Choosing operators to bound an observable: 8 electrons in 6 orbitals of glycolonitrile with its O–C2 bond stretched to 3.55 Å

Glycolonitrile (C₂H₃NO, SMILES OCC#N, with its heavy atoms numbered from the left), with its O–C2 bond stretched from 1.41 to 3.55 Å. Bond lengths in Å: O–H5 0.96. We keep 8 electrons in 6 atom-centred combinations of RHF/6-31G orbitals, and freeze the other 22. They are 1 = sp(O→H5), 2 = s(H5), 3 = sp(O), 4 = p(O), 5 = p(O→C2), 6 = p(C2→O).

Let a_p and b_p remove an up and a down electron from orbital p, and E_pq = a_p†a_q + b_p†b_q. Then H = Σ h_pq E_pq + ½ Σ (pq|rs) (E_pq E_rs − δ_qr E_ps) is defined by these rounded integrals, with h_pq = h_qp and (pq|rs) = (qp|rs) = (rs|pq). Any others are set to zero. That can drop small repulsion integrals, apart from their mean field, which we add to h. With that and the rounding, this H is only a model of the active space. Energies are in millihartree.
h11 = −5323, h22 = −3128, h33 = −5141, h44 = −4744, h55 = −4468, h66 = −1513, h12 = −394, h13 = −331, h15 = −7, h16 = −7, h23 = −254, h25 = −2, h26 = −3, h35 = −19, h56 = 18
(11|11) = 1048, (11|22) = 539, (11|33) = 714, (11|44) = 778, (11|55) = 727, (11|66) = 159, (22|22) = 781, (22|33) = 373, (22|44) = 422, (22|55) = 402, (22|66) = 141, (33|33) = 868, (33|44) = 736, (33|55) = 689, (33|66) = 165, (44|44) = 777, (44|55) = 656, (44|66) = 161, (55|55) = 684, (55|66) = 179, (66|66) = 574
(12|12) = 19, (13|13) = 56, (14|14) = 74, (15|15) = 68, (23|23) = 15, (24|24) = 7, (25|25) = 7, (34|34) = 124, (35|35) = 114, (45|45) = 36, (56|56) = 3
(11|12) = −2, (11|13) = 78, (11|16) = 3, (11|23) = 5, (11|26) = −3, (11|35) = −2, (11|56) = −13, (22|12) = 46, (22|13) = 41, (22|23) = −59, (22|25) = −7, (22|26) = −6, (22|35) = −3, (22|56) = −2, (33|12) = −32, (33|13) = −49, (33|15) = −6, (33|16) = 2, (33|23) = 51, (33|25) = 2, (33|35) = −5, (33|36) = −3, (33|56) = −11, (44|12) = −14, (44|13) = 32, (44|16) = 2, (44|23) = 24, (44|26) = −2, (44|36) = −2, (44|56) = −10, (55|12) = −12, (55|13) = 29, (55|15) = 3, (55|16) = 2, (55|23) = 22, (55|25) = 2, (55|35) = 6, (55|56) = −11, (66|13) = −3, (66|15) = 5, (66|23) = 4, (66|25) = 6, (66|35) = 16, (66|36) = −2, (66|56) = −16
(12|13) = 9, (12|23) = −8, (13|23) = −17, (13|35) = −4, (14|24) = 4, (14|34) = 52, (15|16) = −3, (15|25) = 5, (15|35) = 48, (16|35) = −2, (24|34) = 11, (25|35) = 11, (34|45) = 2, (35|36) = −3

E₀ is the lowest energy of this finite-basis H for 8 electrons with total spin 0. ⟨H⟩ is linear in the moments γ_pq = ⟨E_pq⟩ and Γ(pq|rs) = ⟨E_pq E_rs⟩ − δ_qr γ_ps, the spin-free one- and two-electron reduced density matrices (RDMs). As H is real, we can take the state to be real, with γ_pq = γ_qp and Γ(pq|rs) = Γ(rs|pq) = Γ(qp|sr). Minimizing ⟨H⟩ over all values of the moments that meet a chosen set of necessary conditions is a semidefinite program, and gives a lower bound (the variational 2-RDM method, or bootstrap).

Our operators are the excitations E_pq, the triplet excitations M_pq = √6 b_p†a_q, the singlet pairs S_pq = b_q a_p + b_p a_q, the triplet pairs T_pq = √6 a_q a_p, the hole pairs S† and T†, and c_p = √2 a_p and c†. The square roots only clear fractions. Averaging a state over all directions of its spin leaves γ and Γ unchanged, so we always do so, for trial states too. Then γ and Γ determine the averages of our operators' products. Normal ordering gives
⟨E_pq†E_rs⟩ = δ_pr γ_qs + Γ(qp|rs)
⟨M_pq†M_rs⟩ = 3δ_pr γ_qs − Γ(qp|rs) − 2Γ(qs|rp)
⟨S_pq†S_rs⟩ = Γ(pr|qs) + Γ(ps|qr)
For holes, add 2δ_pq w_rs + 2δ_rs w_pq − δ_ps w_rq − δ_rq w_ps to each Γ(pq|rs), where w = δ − γ.

The N-representability conditions that we impose are:
- Sum rules, two for the number of electrons and one for the total spin: Σ γ_pp = 8, Σ_r Γ(pq|rr) = 7γ_pq and Σ_r Γ(pr|rq) = −2γ_pq.
- Box bounds: 0 ≤ γ_pp ≤ 2, 0 ≤ Γ(pp|qq) ≤ 4, and any other γ is within ±1 and Γ within ±2.
- ⟨A†A⟩ ≥ 0 for each single operator A above.
- The square O†O has ⟨O†O⟩ ≥ 0 for every real combination O of the operators in a chosen basis, so that their moment matrix ⟨A†B⟩ is positive semidefinite. It has a block for each type of operator, and the constant 1 counts as type E. Complete blocks give the P (S, T), Q (S†, T†) and G (E, M) conditions.

This H is small enough to diagonalize, so we do that first. To make a trial state, we take the main kets of the exact lowest state, and optimize and round their amplitudes. This trial state, which we don't normalize, gives an upper bound. In its kets, pq creates the singlet pair a_p†b_q† + a_q†b_p†, and pp creates a_p†b_p†.
ψ = 50|11 33 44 56⟩ + 40|12 33 44 56⟩ + 19|22 33 44 56⟩ + 14|11 33 44 55⟩ + 13|12 33 44 55⟩ + 10|11 33 44 66⟩ + 8|22 33 44 55⟩ + 6|12 33 44 66⟩ + 3|22 33 44 66⟩ − 2|13 22 44 56⟩ + 2|15 26 33 44⟩ − |11 22 44 56⟩
Its energy is U ≈ −21002.086, and its correlation energy, counted from the determinant of its most occupied natural orbitals, is 158. The orbitals hold 1.36, 0.64, 2.00, 2.00, 1.03 and 0.97 electrons. By the gap we mean U minus the lower bound, and by a gain or loss a rise or fall of the lower bound. We also solve with complete blocks beforehand, and use that bound and E₀ to judge our progress and decide when to stop.

We want to bound X = Γ(12|12) in the lowest state with this number and spin. It is twice the amplitude for moving a pair between orbitals 1 and 2, and is 0.324 in ψ. That lowest state has ⟨H⟩ ≤ U, so we add that to the conditions, and find the least and the greatest X that they allow. We start from 72 operators, and drop 26 that add little to the energy's bound. That gives this basis:
Complete blocks: T†
Block S: all but S14, S16, S24, S33, S34, S35, S44, S45 and S46
Block S†: all but S45† and S46†

We first find the interval that complete blocks allow, so that we can stop if ours gets nearly as narrow. At each step we look for single operators or groups of up to three that would rule out the solution at either end, and shortlist them by cheap estimates that use ψ. We try each candidate by solving for both ends again, and keep the one that narrows the interval most per operator. Those that we show or work through are picked afterwards: the winner, the best for each end and for the energy, and a sample that favours the better ones. We give each with the lowest eigenvalue that its block would have at each end's solution, and with what it would gain for the energy's own lower bound. The ends are rounded outwards, and their rises and falls follow from the rounded ends. Choices are made before rounding, and ties or very near ties are broken arbitrarily. Gains, losses and computed bounds follow from the rounded gaps, so a very small gain or loss shows as zero. Moments, matrix entries, weights and other diagnostics are each rounded from unrounded values, so they can disagree in the last digits, or show as zero when small. Numbers are computed in floating point unless they are called proved. Proved bounds are also rounded outwards, and the proof rounds U up. By the minimizer we mean the optimal moments, taken near their analytic centre if they aren't unique.

Step 1. Now −0.089 ≤ X ≤ 0.558, and the gap is 93.5. We try 12 candidates, and show 5.
The solution with the least X has Γ(11|66) = 1.92 (1.32 in ψ) and Γ(12|66) = 0.29 (0.88 in ψ; coefficient 0 in ⟨H⟩). For A = E66, B = E11 and C = E12,
⟨A†A⟩ = γ66 + Γ(66|66) = 1.05
⟨A†B⟩ = Γ(11|66) = 1.92, ⟨B†B⟩ = γ11 + Γ(11|11) = 2.34
⟨A†C⟩ = Γ(12|66) = 0.29, ⟨B†C⟩ = γ12 + Γ(11|12) = 1.34, ⟨C†C⟩ = γ22 + Γ(12|21) = 1.11
So O = A − 0.9B + 0.6C has ⟨O†O⟩ = −1.2, against 0.17 in ψ.
add | eigenvalue at the least X | at the greatest | rise of the least X | fall of the greatest | gain for the energy
E11, E12, E66 | −0.56 | −0.22 | 0.198 | 0.034 | 51.9
E11, E66 | −0.33 | −0.15 | 0.108 | 0.017 | 29.6
E12, E22, E55 | −0.52 | −0.23 | 0.060 | 0.022 | 23.6
S33 | −0.0086 | −0.0012 | 0.002 | 0.000 | 0.4
S46† | −0.085 | −0.011 | 0.001 | 0.000 | 0.1
We keep E11, E12 and E66.

Step 2. Now 0.109 ≤ X ≤ 0.524, and the gap is 41.6. We try 27 candidates, and show 7.
The solution with the greatest X has Γ(11|66) = 1.483 (1.32 in ψ), γ11 = 1.28, γ66 = 1.00, Γ(11|11) = 0.89, Γ(11|12) = 0.54, Γ(12|21) = 0.44, Γ(12|66) = 0.90 and Γ(66|66) = 0.08. For O = E66 − 0.6 E11 − 0.3 E21,
⟨O†O⟩ = [γ66 + Γ(66|66)] + 0.36[γ11 + Γ(11|11)] + 0.09[γ11 + Γ(12|21)] − 1.2Γ(11|66) − 0.6Γ(12|66) + 0.36Γ(11|12) = 1.080 + 0.781 + 0.155 − 1.780 − 0.540 + 0.194 = −0.110, against 0.080 in ψ.
add | at the least | at the greatest | rise | fall | energy
E21 | −0.0048 | −0.11 | 0.002 | 0.048 | 7.7
E22, E55 | −0.17 | −0.21 | 0.040 | 0.049 | 16.2
E31 | −0.00012 | −0.018 | 0.000 | 0.001 | 1.2
E33 | −0.00013 | −0.056 | 0.000 | 0.019 | 2.6
E51 | −0.0046 | −0.014 | 0.001 | 0.001 | 0.4
E55 | −0.045 | −0.12 | 0.007 | 0.035 | 9.8
S44 | −0.0076 | −0.023 | 0.001 | 0.006 | 1.5
We keep E21, which moves an electron from sp(O→H5) to s(H5).

Step 3. Now 0.111 ≤ X ≤ 0.476, and the gap is 33.9. We try 28 candidates, and show 7.
The solution with the least X has Γ(12|22) = 0.11 (0.25 in ψ; coefficient 92 in ⟨H⟩, counting every term with this moment) and Γ(11|56) = 0.97 (0.62 in ψ; coefficient −26 in ⟨H⟩). For A = E12, B = E11, C = E22 and D = E56,
⟨A†A⟩ = γ22 + Γ(12|21) = 1.168
⟨A†B⟩ = γ12 + Γ(11|12) = 1.475, ⟨B†B⟩ = γ11 + Γ(11|11) = 2.241
⟨A†C⟩ = Γ(12|22) = 0.106, ⟨B†C⟩ = Γ(11|22) = 0.624, ⟨C†C⟩ = γ22 + Γ(22|22) = 0.66
⟨A†D⟩ = Γ(12|65) = 0.37, ⟨B†D⟩ = Γ(11|56) = 0.97, ⟨C†D⟩ = Γ(22|56) = 0.18, ⟨D†D⟩ = γ66 + Γ(56|65) = 1.85
So O = A − 0.9B + 0.6C + 0.2D has ⟨O†O⟩ = −0.065, against 0.25 in ψ.
add | at the least | at the greatest | rise | fall | energy
E22 | −0.073 | −0.091 | 0.056 | 0.054 | 18.5
E22, E56 | −0.14 | −0.11 | 0.070 | 0.059 | 20.6
E23 | −0.0065 | −0.0056 | 0.004 | 0.002 | 1.4
E33 | −0.0015 | −0.024 | 0.001 | 0.018 | 1.3
E56 | −0.076 | −0.045 | 0.009 | 0.028 | 4.2
M11, M12, M22 | −0.16 | −0.31 | 0.036 | 0.043 | 12.3
S46† | −0.056 | −0.060 | 0.001 | 0.000 | 1.0
We keep E22, which counts the electrons in s(H5).

Step 4. Now 0.167 ≤ X ≤ 0.422, and the gap is 15.41. We try 24 candidates, and show 8.
The solution with the least X has Γ(55|66) = 0.995 (0.94 in ψ), Γ(56|66) = 0.193 (0.163 in ψ; coefficient −32 in ⟨H⟩), γ66 = 0.976, Γ(56|65) = 0.93 and Γ(66|66) = 0.04. For O = M56 + 0.2 M66,
⟨O†O⟩ = [3γ66 − 2Γ(55|66) − Γ(56|65)] + 0.04[3γ66 − 3Γ(66|66)] − 1.2Γ(56|66) = 0.008 + 0.112 − 0.232 = −0.112, against 0.006 in ψ.
add | at the least | at the greatest | rise | fall | energy
1 | −0.010 | −0.0021 | 0.010 | 0.002 | 0.75
E23 | −0.0082 | −0.0049 | 0.009 | 0.005 | 1.69
E35, E44, E56 | −0.12 | −0.060 | 0.019 | 0.006 | 2.42
E44 | −0.0095 | −0.00030 | 0.005 | 0.000 | 0.28
E56 | −0.094 | −0.025 | 0.014 | 0.005 | 2.08
M36, M56 | −0.18 | −0.11 | 0.001 | 0.000 | 0.13
M56, M66 | −0.11 | −0.012 | 0.018 | 0.001 | 0.88
S45† | −0.17 | −0.16 | 0.002 | 0.002 | 0.60
We keep E56, which moves an electron from p(C2→O) to p(O→C2).

Step 5. Now 0.181 ≤ X ≤ 0.417, and the gap is 13.33. We try 24 candidates, and show 8.
The solution with the least X has Γ(16|44) = −0.09 (0.00 in ψ; coefficient 4 in ⟨H⟩). For A = S14† and B = S46†,
⟨A†A⟩ = 2 − γ11 − γ44 + Γ(11|44) + Γ(14|41) = 0
⟨A†B⟩ = −γ16 + Γ(14|46) + Γ(16|44) = −0.09, ⟨B†B⟩ = 2 − γ44 − γ66 + Γ(44|66) + Γ(46|64) = 0.03
So O = A + 0.9B has ⟨O†O⟩ = −0.14, against 0 in ψ.
add | at the least | at the greatest | rise | fall | energy
1 | −0.011 | −0.0024 | 0.011 | 0.003 | 0.90
E23 | −0.0080 | −0.0048 | 0.010 | 0.005 | 1.63
E55 | −0.043 | −0.0035 | 0.010 | 0.002 | 0.79
M41, M45 | −0.27 | −0.11 | 0.001 | 0.000 | 0.21
M55, M56 | −0.090 | 0.0044 | 0.012 | 0.000 | 0.49
M56, M66 | −0.10 | −0.013 | 0.019 | 0.001 | 0.98
S33 | −0.0078 | −0.0052 | 0.003 | 0.001 | 0.40
S46† | −0.093 | −0.045 | 0.001 | 0.000 | 0.12
We keep E23, which moves an electron from sp(O) to s(H5).

Step 6. Now 0.191 ≤ X ≤ 0.412, and the gap is 11.70. We try 24 candidates, and show 7.
The solution with the least X has Γ(22|66) = 0.54 (0.61 in ψ) and Γ(26|65) = 0.07 (0.00 in ψ; coefficient 0 in ⟨H⟩). For A = S26, B = S55, C = S16 and D = S56,
⟨A†A⟩ = Γ(22|66) + Γ(26|62) = 0.233
⟨A†B⟩ = 2Γ(25|65) = −0.022, ⟨B†B⟩ = 2Γ(55|55) = 0.26
⟨A†C⟩ = Γ(12|66) + Γ(16|62) = 0.392, ⟨B†C⟩ = 2Γ(15|65) = 0.024, ⟨C†C⟩ = Γ(11|66) + Γ(16|61) = 0.69
⟨A†D⟩ = Γ(25|66) + Γ(26|65) = 0.08, ⟨B†D⟩ = 2Γ(55|56) = 0.60, ⟨C†D⟩ = Γ(15|66) + Γ(16|65) = −0.14, ⟨D†D⟩ = Γ(55|66) + Γ(56|65) = 1.91
So O = A + 0.7B − 0.6C − 0.3D has ⟨O†O⟩ = −0.091, against 0.027 in ψ.
add | at the least | at the greatest | rise | fall | energy
1 | −0.011 | −0.0022 | 0.013 | 0.003 | 1.14
E31 | −0.0038 | −0.0012 | 0.000 | 0.001 | 0.01
E33 | −0.013 | −0.0022 | 0.009 | 0.002 | 0.80
M56, M66 | −0.094 | −0.0069 | 0.017 | 0.001 | 0.76
S16 | −0.085 | −0.13 | 0.001 | 0.001 | 0.15
S44 | −0.0083 | −0.021 | 0.002 | 0.004 | 0.70
S45† | −0.21 | −0.15 | 0.002 | 0.003 | 0.56
We keep the constant.

Step 7. Now 0.204 ≤ X ≤ 0.409, and the gap is 10.56. We try 25 candidates, and show 8.
The solution with the least X has Γ(14|45) = 0.10 (0.00 in ψ; coefficient 0 in ⟨H⟩) and Γ(15|44) = 0.06 (0.00 in ψ; coefficient 0 in ⟨H⟩). For A = S14† and B = S45†,
⟨A†A⟩ = 2 − γ11 − γ44 + Γ(11|44) + Γ(14|41) = 0
⟨A†B⟩ = −γ15 + Γ(14|45) + Γ(15|44) = 0.18, ⟨B†B⟩ = 2 − γ44 − γ55 + Γ(44|55) + Γ(45|54) = 0
So O = A − B has ⟨O†O⟩ = −0.36, against 0 in ψ.
add | at the least | at the greatest | rise | fall | energy
E25 | −0.00028 | −0.00064 | 0.000 | 0.000 | 0.05
E32 | −0.0095 | −0.013 | 0.002 | 0.003 | 0.62
E36 | −0.020 | −0.0017 | 0.001 | 0.000 | 0.10
E61 | −0.00031 | −0.0010 | 0.000 | 0.000 | 0.01
E65 | −0.011 | −0.0059 | 0.013 | 0.001 | 0.42
S33 | −0.0077 | −0.0055 | 0.003 | 0.001 | 0.39
S44 | −0.0067 | −0.019 | 0.002 | 0.002 | 0.44
S45† | −0.19 | −0.16 | 0.003 | 0.003 | 0.56
We keep E65, which moves an electron from p(O→C2) to p(C2→O).

Step 8. Now 0.217 ≤ X ≤ 0.408, and the gap is 10.14. We try 24 candidates, and show 10.
The solution with the least X has γ22 = 0.6058 (0.64 in ψ), γ23 = 0.02, γ33 = 1.99, Γ(22|22) = 0.07, Γ(22|23) = 0.044, Γ(23|23) = −0.066 and Γ(23|32) = −0.6048. For O = E32 − 0.1 E22 + 0.05 E23,
⟨O†O⟩ = [γ22 + Γ(23|32)] + 0.01[γ22 + Γ(22|22)] + 0.0025[γ33 + Γ(23|32)] − 0.2Γ(22|23) + 0.1Γ(23|23) − 0.01[γ23 + Γ(22|23)] = 0.0010 + 0.0068 + 0.0035 − 0.0088 − 0.0066 − 0.0006 = −0.0047, against 0.0057 in ψ.
add | at the least | at the greatest | rise | fall | energy
E15 | −0.0032 | −0.0095 | 0.000 | 0.001 | 0.18
E15, E25 | −0.026 | −0.036 | 0.001 | 0.001 | 0.21
E16 | −0.0021 | −0.0023 | 0.002 | 0.001 | 0.19
E32 | −0.011 | −0.013 | 0.002 | 0.004 | 0.71
E31 | −0.0049 | −0.0029 | 0.002 | 0.004 | 0.78
E51, E52 | −0.017 | −0.052 | 0.002 | 0.001 | 0.46
M11, M22 | −0.037 | −0.0074 | 0.003 | 0.000 | 0.06
S33 | −0.0083 | −0.0055 | 0.003 | 0.001 | 0.45
S44 | −0.015 | −0.018 | 0.003 | 0.002 | 0.58
S45† | −0.12 | −0.14 | 0.002 | 0.003 | 0.53
We keep E32, which moves an electron from s(H5) to sp(O).

Step 9. Now 0.219 ≤ X ≤ 0.404, and the gap is 9.43. We try 26 candidates, and show 9.
The solution with the greatest X has Γ(35|66) = −0.051 (0.00 in ψ; coefficient 32 in ⟨H⟩), Γ(35|53) = −1.058 (−1.032 in ψ; coefficient 114 in ⟨H⟩), γ35 = −0.012, γ55 = 1.064, γ66 = 0.967 and Γ(66|66) = 0.03. For O = E35 + 0.4 E66 − 0.4,
⟨O†O⟩ = [γ55 + Γ(35|53)] + 0.16[γ66 + Γ(66|66)] + 0.16 + 0.8Γ(35|66) − 0.8γ35 − 0.32γ66 = 0.0060 + 0.1595 + 0.1600 − 0.0408 + 0.0096 − 0.3094 = −0.0151, against 0.011 in ψ.
add | at the least | at the greatest | rise | fall | energy
E31 | −0.0042 | −0.0043 | 0.002 | 0.002 | 0.28
E35 | −0.023 | −0.031 | 0.001 | 0.001 | 0.09
E51, E52 | −0.030 | −0.031 | 0.002 | 0.001 | 0.27
M11, M22 | −0.037 | −0.0077 | 0.004 | 0.001 | 0.15
M41, M45, M46 | −0.17 | −0.14 | 0.001 | 0.000 | 0.12
M41, M46 | −0.14 | −0.088 | 0.001 | 0.000 | 0.10
S16 | −0.056 | −0.052 | 0.001 | 0.001 | 0.14
S33 | −0.0047 | −0.0032 | 0.002 | 0.001 | 0.28
S44 | −0.021 | −0.020 | 0.005 | 0.003 | 0.79
We keep S44, which takes a singlet pair from p(O).

Step 10. Now 0.224 ≤ X ≤ 0.401, and the gap is 8.64. We try 24 candidates, and show 8.
The solution with the least X has Γ(24|45) = 0.07 (0.00 in ψ; coefficient 0 in ⟨H⟩) and Γ(22|44) = 1.21 (1.29 in ψ). For A = S24† and B = S45†,
⟨A†A⟩ = 2 − γ22 − γ44 + Γ(22|44) + Γ(24|42) = 0
⟨A†B⟩ = −γ25 + Γ(24|45) + Γ(25|44) = 0.10, ⟨B†B⟩ = 2 − γ44 − γ55 + Γ(44|55) + Γ(45|54) = 0
So O = A − B has ⟨O†O⟩ = −0.20, against 0 in ψ.
add | at the least | at the greatest | rise | fall | energy
E15 | −0.0028 | −0.0037 | 0.000 | 0.001 | 0.08
E15, E35, E44 | −0.040 | −0.055 | 0.001 | 0.002 | 0.31
E16 | −0.0018 | −0.00062 | 0.003 | 0.000 | 0.21
E52 | −0.0051 | −0.00039 | 0.001 | 0.000 | 0.04
E53 | −0.0014 | −0.0017 | 0.000 | 0.000 | 0.10
M35, M44 | −0.073 | −0.10 | 0.000 | 0.000 | 0.07
M41, M46 | −0.16 | −0.069 | 0.001 | 0.000 | 0.10
S45† | −0.14 | −0.12 | 0.004 | 0.002 | 0.49
We keep S45†, which puts a singlet pair into p(O) and p(O→C2).

Step 11. Now 0.228 ≤ X ≤ 0.399, and the gap is 8.15. We try 23 candidates, and show 7.
The solution with the least X has Γ(12|21) = 0.539 (0.512 in ψ; coefficient 19 in ⟨H⟩), γ22 = 0.611 (0.645 in ψ), Γ(11|22) = 0.552 (0.519 in ψ), γ11 = 1.393, Γ(11|11) = 0.857 and Γ(22|22) = 0.075. For O = M11 + M22,
⟨O†O⟩ = [3γ11 − 3Γ(11|11)] + [3γ22 − 3Γ(22|22)] − 2[Γ(11|22) + 2Γ(12|21)] = 1.608 + 1.608 − 3.260 = −0.044, against 0.011 in ψ.
add | at the least | at the greatest | rise | fall | energy
E16 | −0.00094 | −0.00029 | 0.001 | 0.000 | 0.10
E31 | −0.0057 | −0.0036 | 0.001 | 0.002 | 0.25
E36 | −0.0072 | −0.0051 | 0.000 | 0.000 | 0.04
E63 | −0.00026 | −0.00029 | 0.000 | 0.000 | 0.06
M11, M22 | −0.021 | −0.0050 | 0.001 | 0.000 | 0.04
S33 | −0.0068 | −0.0037 | 0.003 | 0.001 | 0.43
S46† | −0.084 | −0.036 | 0.001 | 0.001 | 0.10
We keep S33, which takes a singlet pair from sp(O).

Step 12. Now 0.231 ≤ X ≤ 0.398, and the gap is 7.72. We try 25 candidates, and show 10.
The solution with the greatest X has Γ(26|44) = 0.04 (0.00 in ψ; coefficient −4 in ⟨H⟩) and Γ(22|44) = 1.36 (1.29 in ψ). For A = M46 and B = M42,
⟨A†A⟩ = 3γ66 − 2Γ(44|66) − Γ(46|64) = 0
⟨A†B⟩ = 3γ26 − Γ(24|46) − 2Γ(26|44) = −0.040, ⟨B†B⟩ = 3γ22 − 2Γ(22|44) − Γ(24|42) = 0.03
So O = A + 0.7B has ⟨O†O⟩ = −0.041, against 0 in ψ.
add | at the least | at the greatest | rise | fall | energy
E13 | −0.00030 | −0.00020 | 0.001 | 0.000 | 0.04
E16 | −0.00086 | −0.00032 | 0.001 | 0.001 | 0.10
E26 | −0.00083 | −0.00033 | 0.001 | 0.000 | 0.06
E33 | −0.00026 | −0.00033 | 0.001 | 0.001 | 0.14
E36 | −0.0052 | −0.0040 | 0.000 | 0.000 | 0.03
E55 | −0.0044 | −0.0012 | 0.002 | 0.001 | 0.21
E63 | −0.00020 | −0.00022 | 0.001 | 0.000 | 0.06
M11, M22 | −0.020 | −0.0063 | 0.002 | 0.001 | 0.05
M42, M46 | −0.035 | −0.028 | 0.000 | 0.000 | 0.01
S16 | −0.071 | −0.026 | 0.002 | 0.002 | 0.19
We keep S16, which takes a singlet pair from sp(O→H5) and p(C2→O).

Step 13. Now 0.233 ≤ X ≤ 0.396, and the gap is 7.53. We try 24 candidates, and show 9.
The solution with the least X has Γ(26|44) = 0.08 (0.00 in ψ; coefficient −4 in ⟨H⟩) and Γ(22|44) = 1.21 (1.29 in ψ). For A = S24† and B = S46†,
⟨A†A⟩ = 2 − γ22 − γ44 + Γ(22|44) + Γ(24|42) = 0
⟨A†B⟩ = −γ26 + Γ(24|46) + Γ(26|44) = 0.069, ⟨B†B⟩ = 2 − γ44 − γ66 + Γ(44|66) + Γ(46|64) = 0.02
So O = A − 0.9B has ⟨O†O⟩ = −0.11, against 0 in ψ.
add | at the least | at the greatest | rise | fall | energy
E26 | −0.00024 | −0.00044 | 0.000 | 0.000 | 0.09
E33 | −0.00027 | −0.00028 | 0.001 | 0.000 | 0.11
E35 | −0.0041 | −0.00048 | 0.000 | 0.000 | 0.01
E44 | −0.0021 | −0.000013 | 0.000 | 0.000 | 0.03
E52 | −0.00038 | −0.00034 | 0.000 | 0.000 | 0.01
E53 | −0.00038 | −0.000039 | 0.000 | 0.000 | 0.00
E55 | −0.0058 | −0.00037 | 0.001 | 0.000 | 0.13
E63 | −0.00019 | −0.00013 | 0.000 | 0.000 | 0.04
S46† | −0.081 | −0.043 | 0.001 | 0.001 | 0.21
We keep S46†, which puts a singlet pair into p(O) and p(C2→O).

Step 14. Now 0.234 ≤ X ≤ 0.395, and the gap is 7.32. We try 23 candidates, and show 10.
The solution with the least X has γ22 = 0.612 (0.645 in ψ) and Γ(11|22) = 0.549 (0.519 in ψ). For A = M12, B = M11 and C = M66,
⟨A†A⟩ = 3γ22 − 2Γ(11|22) − Γ(12|21) = 0.200
⟨A†B⟩ = 3γ12 − 3Γ(11|12) = 0.576, ⟨B†B⟩ = 3γ11 − 3Γ(11|11) = 1.61
⟨A†C⟩ = −Γ(12|66) − 2Γ(16|62) = 0.11, ⟨B†C⟩ = −Γ(11|66) − 2Γ(16|61) = −0.21, ⟨C†C⟩ = 3γ66 − 3Γ(66|66) = 2.81
So O = A − 0.4B − 0.07C has ⟨O†O⟩ = −0.017, against 0.027 in ψ.
add | at the least | at the greatest | rise | fall | energy
E13 | −0.00028 | −0.00023 | 0.000 | 0.000 | 0.02
E16 | −0.00015 | −0.00049 | 0.000 | 0.001 | 0.09
E26 | −0.00024 | −0.00046 | 0.000 | 0.001 | 0.10
E31 | −0.0034 | −0.0018 | 0.001 | 0.001 | 0.12
E35 | −0.0043 | −0.00029 | 0.000 | 0.000 | 0.02
E51, E52, E62 | −0.020 | −0.0068 | 0.001 | 0.001 | 0.12
E55 | −0.0042 | −0.00013 | 0.001 | 0.000 | 0.09
E63 | −0.00033 | −0.00014 | 0.000 | 0.000 | 0.03
M11, M12, M66 | −0.016 | −0.0054 | 0.002 | 0.001 | 0.18
M55, M56 | −0.018 | 0.0038 | 0.001 | 0.000 | 0.01
We keep E31, which moves an electron from sp(O→H5) to sp(O).

Step 15. Now 0.235 ≤ X ≤ 0.394, and the gap is 7.20. We try 22 candidates, and show 8.
The solution with the greatest X has Γ(24|42) = −0.686 (−0.64 in ψ; coefficient 7 in ⟨H⟩), γ12 = 0.938 (0.911 in ψ; coefficient −788 in ⟨H⟩), γ11 = 1.316 (1.36 in ψ), γ22 = 0.686, γ44 = 1.99, Γ(14|24) = 0.06, Γ(14|41) = −1.309, Γ(14|42) = −0.930 and Γ(24|24) = −0.073. For O = E42 − 0.7 E41 + 0.1 E24,
⟨O†O⟩ = [γ22 + Γ(24|42)] + 0.49[γ11 + Γ(14|41)] + 0.01[γ44 + Γ(24|42)] − 1.4[γ12 + Γ(14|42)] + 0.2Γ(24|24) − 0.14Γ(14|24) = 0.0000 + 0.0034 + 0.0130 − 0.0112 − 0.0146 − 0.0084 = −0.0178, against 0.014 in ψ.
add | at the least | at the greatest | rise | fall | energy
E14, E42 | −0.0017 | −0.0048 | 0.000 | 0.001 | 0.06
E33 | −0.00018 | −0.00010 | 0.001 | 0.000 | 0.11
E16 | −0.00016 | −0.00043 | 0.000 | 0.001 | 0.09
E24, E41, E42 | −0.0028 | −0.012 | 0.000 | 0.002 | 0.05
E51 | −0.0016 | −0.00029 | 0.000 | 0.000 | 0.03
E55 | −0.0036 | −0.00019 | 0.001 | 0.000 | 0.10
E62 | −0.0010 | −0.00054 | 0.000 | 0.000 | 0.01
E63 | −0.0015 | −0.00087 | 0.000 | 0.000 | 0.05
We keep E33, which counts the electrons in sp(O).

Step 16. Now 0.236 ≤ X ≤ 0.394, and the gap is 7.09. We try 22 candidates, and show 8.
The solution with the greatest X has Γ(24|42) = −0.685 (−0.64 in ψ; coefficient 7 in ⟨H⟩), γ12 = 0.938 (0.911 in ψ; coefficient −788 in ⟨H⟩), γ11 = 1.317 (1.36 in ψ), γ22 = 0.685, γ44 = 1.99, Γ(14|24) = 0.06, Γ(14|41) = −1.309, Γ(14|42) = −0.931 and Γ(24|24) = −0.073. For O = E42 − 0.7 E41 + 0.1 E24,
⟨O†O⟩ = [γ22 + Γ(24|42)] + 0.49[γ11 + Γ(14|41)] + 0.01[γ44 + Γ(24|42)] − 1.4[γ12 + Γ(14|42)] + 0.2Γ(24|24) − 0.14Γ(14|24) = 0.0000 + 0.0039 + 0.0131 − 0.0098 − 0.0146 − 0.0084 = −0.0158, against 0.014 in ψ.
add | at the least | at the greatest | rise | fall | energy
E13 | −0.00059 | −0.00059 | 0.000 | 0.000 | 0.13
E24, E41, E42 | −0.0027 | −0.011 | 0.000 | 0.002 | 0.05
E26 | −0.00023 | −0.00043 | 0.000 | 0.001 | 0.09
E35 | −0.0043 | −0.00055 | 0.000 | 0.000 | 0.04
E51, E52 | −0.016 | −0.0045 | 0.000 | 0.000 | 0.08
E51, E52, E62 | −0.021 | −0.0068 | 0.001 | 0.001 | 0.16
M11, M22 | −0.013 | −0.0041 | 0.000 | 0.000 | 0.00
M21, M22, M44 | −0.0074 | −0.011 | 0.000 | 0.001 | 0.00
We keep E26, which moves an electron from p(C2→O) to s(H5).

Step 17. Now 0.236 ≤ X ≤ 0.393, and the gap is 7.00. We try 22 candidates, and show 11.
The solution with the greatest X has Γ(24|42) = −0.69 (−0.64 in ψ; coefficient 7 in ⟨H⟩). For A = E42 and B = E14,
⟨A†A⟩ = γ22 + Γ(24|42) = 0
⟨A†B⟩ = Γ(14|24) = 0.057, ⟨B†B⟩ = γ44 + Γ(14|41) = 0.68
So O = A − 0.1B has ⟨O†O⟩ = −0.0046, against 0.0064 in ψ.
add | at the least | at the greatest | rise | fall | energy
M11, M12, M66 | −0.012 | −0.0060 | 0.002 | 0.000 | 0.16
E13 | −0.00059 | −0.00050 | 0.001 | 0.000 | 0.13
E14, E42 | −0.0017 | −0.0047 | 0.000 | 0.000 | 0.07
E15 | −0.000043 | −0.00014 | 0.000 | 0.000 | 0.01
E16, E51, E52 | −0.018 | −0.0075 | 0.001 | 0.000 | 0.12
E25 | −0.000016 | −0.000095 | 0.000 | 0.000 | 0.01
E51 | −0.0011 | −0.00018 | 0.000 | 0.000 | 0.03
E51, E52, E62 | −0.021 | −0.0070 | 0.002 | 0.000 | 0.17
E55 | −0.0016 | −0.00010 | 0.000 | 0.000 | 0.02
E63 | −0.0016 | −0.00090 | 0.001 | 0.000 | 0.05
M11, M22 | −0.013 | −0.0049 | 0.001 | 0.000 | 0.02
We keep M11, M12 and M66.

Step 18. Now 0.238 ≤ X ≤ 0.393, and the gap is 6.84. We try 25 candidates, and show 10.
The solution with the least X has Γ(26|62) = −0.409 (−0.34 in ψ; coefficient 0 in ⟨H⟩), Γ(16|62) = −0.480 (−0.454 in ψ; coefficient 0 in ⟨H⟩), γ55 = 1.03, γ56 = 0.468, γ66 = 0.974, Γ(15|51) = −0.83, Γ(15|61) = −0.319, Γ(15|62) = −0.237 and Γ(16|61) = −0.565. For O = E16 + E26 + 0.4 E15,
⟨O†O⟩ = [γ66 + Γ(16|61)] + [γ66 + Γ(26|62)] + 0.16[γ55 + Γ(15|51)] + 2Γ(16|62) + 0.8[γ56 + Γ(15|61)] + 0.8Γ(15|62) = 0.409 + 0.565 + 0.032 − 0.960 + 0.119 − 0.190 = −0.025, against 0.053 in ψ.
add | at the least | at the greatest | rise | fall | energy
E15, E16 | −0.013 | −0.0038 | 0.001 | 0.001 | 0.07
E36 | −0.0067 | −0.0032 | 0.000 | 0.001 | 0.03
E62 | −0.0013 | −0.00051 | 0.000 | 0.000 | 0.01
E63 | −0.0019 | −0.0010 | 0.000 | 0.001 | 0.05
M13 | −0.0081 | −0.0015 | 0.004 | 0.001 | 0.29
M21, M22 | −0.011 | −0.0067 | 0.004 | 0.001 | 0.11
M21, M22, M65 | −0.042 | −0.0085 | 0.004 | 0.002 | 0.13
M22 | −0.0011 | −0.0033 | 0.000 | 0.001 | 0.05
M23 | −0.0076 | −0.0015 | 0.003 | 0.001 | 0.29
M35 | −0.0037 | −0.00016 | 0.000 | 0.000 | 0.00
We keep M13, which moves an electron from sp(O) to sp(O→H5) and flips its spin.

Step 19. Now 0.242 ≤ X ≤ 0.392, and the gap is 6.55. We try 25 candidates, and show 8.
The solution with the greatest X has γ11 = 1.32 (1.36 in ψ) and Γ(22|22) = 0.19 (0.13 in ψ). For A = M11, B = M22 and C = M12,
⟨A†A⟩ = 3γ11 − 3Γ(11|11) = 1.4821
⟨A†B⟩ = −Γ(11|22) − 2Γ(12|21) = −1.4807, ⟨B†B⟩ = 3γ22 − 3Γ(22|22) = 1.4804
⟨A†C⟩ = 3γ12 − 3Γ(11|12) = 0.9097, ⟨B†C⟩ = −3Γ(12|22) = −0.9033, ⟨C†C⟩ = 3γ22 − 2Γ(11|22) − Γ(12|21) = 0.566
So O = A + 0.74B − 0.42C has ⟨O†O⟩ = −0.0015, against 0.015 in ψ.
add | at the least | at the greatest | rise | fall | energy
E13 | −0.0013 | −0.00075 | 0.000 | 0.000 | 0.21
E35 | −0.012 | −0.00095 | 0.001 | 0.000 | 0.09
E36 | −0.0069 | −0.0032 | 0.000 | 0.000 | 0.04
E61 | −0.0015 | −0.00073 | 0.000 | 0.000 | 0.01
E62 | −0.0014 | −0.00053 | 0.000 | 0.000 | 0.00
M21 | −0.0087 | 0 | 0.004 | 0.000 | 0.16
M22 | −0.00026 | −0.0021 | 0.000 | 0.000 | 0.01
M56 | −0.026 | −0.011 | 0.000 | 0.000 | 0.01
We keep M21, which moves an electron from sp(O→H5) to s(H5) and flips its spin.

Step 20. Now 0.2464 ≤ X ≤ 0.3918, and the gap is 6.39. We try 26 candidates, and show 9.
The solution with the greatest X has Γ(12|12) = 0.39 (0.32 in ψ; coefficient 19 in ⟨H⟩) and Γ(22|22) = 0.19 (0.13 in ψ). For A = M21, B = M22 and C = M12,
⟨A†A⟩ = 3γ11 − 2Γ(11|22) − Γ(12|21) = 2.4665
⟨A†B⟩ = 3γ12 − 3Γ(12|22) = 1.9093, ⟨B†B⟩ = 3γ22 − 3Γ(22|22) = 1.4804
⟨A†C⟩ = −3Γ(12|12) = −1.1752, ⟨B†C⟩ = −3Γ(12|22) = −0.9032, ⟨C†C⟩ = 3γ22 − 2Γ(11|22) − Γ(12|21) = 0.5658
So O = A − 0.87B + 0.7C has ⟨O†O⟩ = −0.0031, against 0.022 in ψ.
add | at the least | at the greatest | rise | fall | energy
E13 | −0.0016 | −0.00075 | 0.0018 | 0.0005 | 0.27
E35 | −0.017 | −0.00095 | 0.0018 | 0.0002 | 0.13
M22 | −0.0030 | −0.0048 | 0.0017 | 0.0007 | 0.03
M22, M35 | −0.030 | −0.0061 | 0.0031 | 0.0008 | 0.14
M22, M35, M55 | −0.036 | −0.0062 | 0.0034 | 0.0010 | 0.17
M22, M65 | −0.045 | −0.0071 | 0.0019 | 0.0011 | 0.06
M23 | −0.0023 | −0.000056 | 0.0015 | 0.0000 | 0.07
M31 | −0.00018 | −0.0012 | 0.0001 | 0.0003 | 0.02
M44 | −0.00040 | −0.0014 | 0.0000 | 0.0002 | 0.00
We keep M22, which flips the spin in s(H5).

We have added 24 operators. We stop here to keep the program small. A greedy search for the energy's bound, in which we allow larger groups, would have added the constant, E11, E12, E13, E16, E21, E22, E23, E31, E32, E55, E56, E65, E66, M11, M12, M21, M23, M66, S16, S33, S44, S45† and S46† instead.
basis | least X | greatest X | energy's gap
chosen for X | 0.248 | 0.392 | 6.36
chosen for the energy | 0.250 | 0.391 | 5.95
complete | 0.261 | 0.381 | 4.39

For a proof, we bound H + fX from below with our basis, where 1/|f| is about the multiplier of the energy condition at each end. The certificates, rounded to rational numbers and verified in exact arithmetic, prove that in every state with this number and spin:
⟨H⟩ + 160X ≥ −20962.39, so ⟨H⟩ ≤ −21002.08 gives X ≥ 0.248.
⟨H⟩ − 190X ≥ −21076.39, so ⟨H⟩ ≤ −21002.08 gives X ≤ 0.392.
So we have proved 0.248 ≤ X ≤ 0.392 in the lowest state of this H with this number and spin. The exact state from our earlier diagonalization has X ≈ 0.327.